Exactly solvable pieces for the SU(3) Heisenberg model on the star lattice, J = (1, 1/2)

SU(3) spins, each with three colours, sit on the infinite star lattice (3.12²). Its 2D cell has six sites (A1 to A6), and A6(0,−1) is A6 shifted by (0,−1) cells. Each cell's nine bonds form two symmetry classes:
class 1, J₁ = 1: A1–A2, A1–A3, A2–A3, A4–A5, A4–A6, A5–A6 (making triangles)
class 2, J₂ = 1/2: A1–A6(0,−1), A2–A4, A3–A5(−1,0) (making dimers)
H = Σ J Pᵢⱼ counts each bond once, and Pᵢⱼ swaps two sites' colours. Bound the ground-state energy per site, e.

Decimal bounds are rounded outwards (lower ones down, upper ones up). Gaps and percentages come from the printed numbers.

Let pₖ be the mean of ⟨P⟩ over class k. The classes have 1 and 1/2 bonds per site, so e = p₁ + (1/4)p₂. An operator inequality on a small piece, averaged over its symmetry copies, constrains p₁ and p₂ in any state. Minimizing e under such constraints gives a lower bound. A piece's sites are numbered as listed. The sum C of all swaps within a set equals Σ (column − row) over the boxes of its Young diagram, which has at most three rows, and subsets' diagrams combine by the Littlewood–Richardson rule. Diagrams are given by row lengths, in the order of the C terms.

Single bonds allow −1 ≤ p₁, p₂ ≤ 1, so e ≥ −5/4, with the optimum p = (−1, −1).

Stars.
(a) On the three-arm star {A1, A2, A3, A6(0,−1)}, P₁₂+P₁₃+P₁₄ = C(1…4) − C(2…4) has minimum −2, at [2,1,1] [2,1] (C = −2, 0), and next −1, at [3,1] [3] (C = 2, 3). Its bonds 1–2, 1–3 (class 1) and 1–4 (class 2) give 2p₁ + p₂ ≥ −2, which the last optimum's −3 violates.
By p₁ ≥ −1 and (a), e = (1/2)p₁ + (1/4)(2p₁ + p₂) ≥ −1/2 − 1/2 = −1, now at p = (−1, 0).

Simplices gain nothing, as p = (−1, 0) still satisfies the one inequality kept for these pieces: 3p₁ ≥ −3, from equal weights on the triangle {A1, A2, A3}.

Pieces with weighted inner bonds gain nothing, as p = (−1, 0) still satisfies all 3 inequalities kept for these pieces, which aren't listed here.

Trial states give upper bounds.
A group of n sites, antisymmetrized in n colours, has P = −1 inside. Between groups of n and m sites with s colours in common, ⟨P⟩ = s/(nm).
Colour {A1} with 1, {A2, A3} with 2,3, {A4} with 1 and {A5, A6} with 2,3, and repeat in every cell. Then p₁ = (2 × (−1) + 4 × 0)/6 = −1/3 and p₂ = (2 × 0 + 1/2)/3 = 1/6, so e ≤ −7/24 < −0.2916.
Colour {A1, A2, A3} with 1,2,3 and {A4, A5, A6} with 1,2,3, and repeat in every cell. Then p₁ = −1 and p₂ = 1/3, so e ≤ −11/12 < −0.9166.
Random colours have e = 5/12, and the second state gains 4/3 on that.

Each row keeps the pieces above it, except in the last column. Gaps run from the exact fractions above to the −11/12 of the second state, relative to that gain.
pieces added | inequalities kept for these pieces (the strongest for each left side) | e ≥ | gap | e ≥ from these and single bonds
single bonds | 4 | −1.2500 | 25% | −1.2500
stars | 3 | −1.0000 | 6.3% | −1.0000
simplices | 1 | −1.0000 | 6.3% | −1.2500
pieces with weighted inner bonds | 3 | −1.0000 | 6.3% | −1.2500
Of the inequalities kept in all rows together, five aren't printed above, as no bound in the table needs them.

So −1.0000 ≤ e ≤ −0.9166. The second state leaves slack 0 in p₁ ≥ −1 and 1/3 in (a). Multiplied by 1/2 and 1/4, that is 0% and 100% of the gap of 1/12. With e ≤ −11/12, single bonds and the lettered inequalities force p₁ ≤ −0.833; −0.334 ≤ p₂ ≤ 0.334. Separable pairs have p₁ ≥ 0, so there are entangled bonds in class 1.

Varying J₂ alone needs no new inequality. The bound is then a broken line:
J₂ | optimal p | e ≥
0 to 1 | (−1, 0) | −1
1 to 2 | (−1/2, −1) | −1/2 − (1/2)J₂